Sums of squares for a spin-½ chain with XXZ, YYX, XZ and Z terms

Each site n ∈ ℤ has a spin ½, with Pauli matrices Xₙ, Yₙ, Zₙ, and

H = Σₙ [XₙXₙ₊₁Zₙ₊₂ + YₙYₙ₊₁Xₙ₊₂ − 0.75 XₙZₙ₊₁ − Zₙ].

Bound the ground-state energy per site, e, by writing H as a constant plus squares.

Bounds are rounded outwards (lower ones down, upper ones up), but values after ≈ are rounded to the nearest. Gaps come from the printed numbers.

Term by term, e ≥ −3.75. Anticommuting terms do better, with a term shared among its translates where that helps: (0.5X₁X₂Z₃ + Y₁Y₂X₃ + 0.5X₂X₃Z₄ − Z₂)² = 2.5 and (−0.375X₁Z₂ − 0.375X₂Z₃)² = 0.28125, so e ≥ −√2.5 − √0.28125 ≥ −2.112.

A square A†A has a nonnegative mean, and a Pauli string's lies in [−1, 1]. Write ≃ for equality once summed over translates.
A = 12 − 2X₂ − 7Z₂ − 4X₁Z₂ + 7X₂X₃Z₄ + 7Y₂Y₃X₄ has A†A = 311 + 56X₁ − 48X₂ − 168Z₂ − 96X₁Z₂ − 28X₃Z₄ + 168X₂X₃Z₄ + 168Y₂Y₃X₄ ≃ 311 + 8X₁ − 168Z₁ − 124X₁Z₂ + 168X₁X₂Z₃ + 168Y₁Y₂X₃.
The summand of H is then ≃ (1/168) A†A − 311/168 − (1/21) X₁ − (1/84) X₁Z₂, so e ≥ −311/168 − 1/21 − 1/84 = −107/56 ≈ −1.9107.

A better choice:
B = 8 − 4Z₃ − 3X₂Z₃ − 3X₃Z₄ + X₁X₂Z₃ + 3X₂X₃Z₄ + 3X₃X₄Z₅ has B†B = 117 − 6X₁ + 6X₂ − 64Z₃ − 8X₁X₂ − 48X₂Z₃ − 48X₃Z₄ + 16X₁X₂Z₃ + 48X₂X₃Z₄ + 48X₃X₄Z₅ ≃ 117 − 64Z₁ − 8X₁X₂ − 96X₁Z₂ + 112X₁X₂Z₃.
C = 7 − 4Z₃ − X₁X₂Z₃ + 3Y₁Y₂X₃ + 2X₂X₃Z₄ + 4Y₂Y₃X₄ + 2Y₃Y₄X₅ has C†C = 99 − 56Z₃ + 8X₁X₂ − 14X₁X₂Z₃ + 42Y₁Y₂X₃ + 28X₂X₃Z₄ + 56Y₂Y₃X₄ + 28Y₃Y₄X₅ − 8X₁Z₂X₃X₄ + 8X₂Z₃X₄X₅ ≃ 99 − 56Z₁ + 8X₁X₂ + 14X₁X₂Z₃ + 126Y₁Y₂X₃.
The summand of H is then ≃ 0.0078 B†B + 0.0079 C†C − 1.6947 − 0.0584 Z₁ − 0.0008 X₁X₂ − 0.0012 X₁Z₂ + 0.0158 X₁X₂Z₃ + 0.0046 Y₁Y₂X₃, so e ≥ −1.7755, after subtracting the sizes of the leftover strings.

Matrix-product states of bond dimension χ give e ≤ −1.416 (χ = 2), −1.443 (χ = 4), −1.448 (χ = 8) and −1.449 (χ = 16 to 32). From its unrounded means, the best has ⟨B†B⟩ = 17.4 and ⟨C†C⟩ = 19.2. With their weights these contribute 0.136 + 0.152 = 0.288 to its excess of about 0.327 over −1.7755, and the leftover strings the rest. The best product state found has −1.187, which puts the correlation energy at about 0.262. Gaps to −1.449 below are fractions of that.

A semidefinite program finds the best squares built from all strings, of limited length, in a window of sites, with leftover terms of H bounded by their size:

most factors | most sites spanned | window | strings | e ≥ | gap | time
1 | 1 | 4 | 13 | −3.225 | 678% | 0.01 s
1 | 1 | 12 | 37 | −3.223 | 677% | 0.03 s
2 | 2 | 4 | 40 | −1.762 | 119% | 0.03 s
2 | 2 | 10 | 112 | −1.703 | 97% | 0.3 s
2 | 3 | 6 | 100 | −1.549 | 38% | 0.2 s
3 | 3 | 4 | 112 | −1.574 | 48% | 0.1 s
3 | 3 | 6 | 208 | −1.486 | 14% | 2 s
2 | 3 | 10 | 184 | −1.536 | 33% | 3 s

So −1.486 ≤ e ≤ −1.449. The lower bound comes from the row (3, 3, 6), by a separate certificate that is not printed. The row (2, 3, 6) falls from −1.549 to −1.577 when the squares may not use YₙXₙ₊₁ anywhere, −1.574 without XₙXₙ₊₁, −1.571 without Yₙ, −1.567 without ZₙXₙ₊₁, −1.564 without XₙYₙ₊₁, −1.563 without YₙYₙ₊₁, −1.561 without YₙZₙ₊₁ and −1.559 without Xₙ. Other strings, which it uses no more than these, were not tested.

uncertified mean | best row's optimum | trial state
XₙXₙ₊₁Zₙ₊₂ | −0.303 | −0.270
YₙYₙ₊₁Xₙ₊₂ | −0.371 | −0.308
XₙZₙ₊₁ | 0.356 | 0.324
Zₙ | 0.545 | 0.629
XₙXₙ₊₁ | −0.210 | −0.249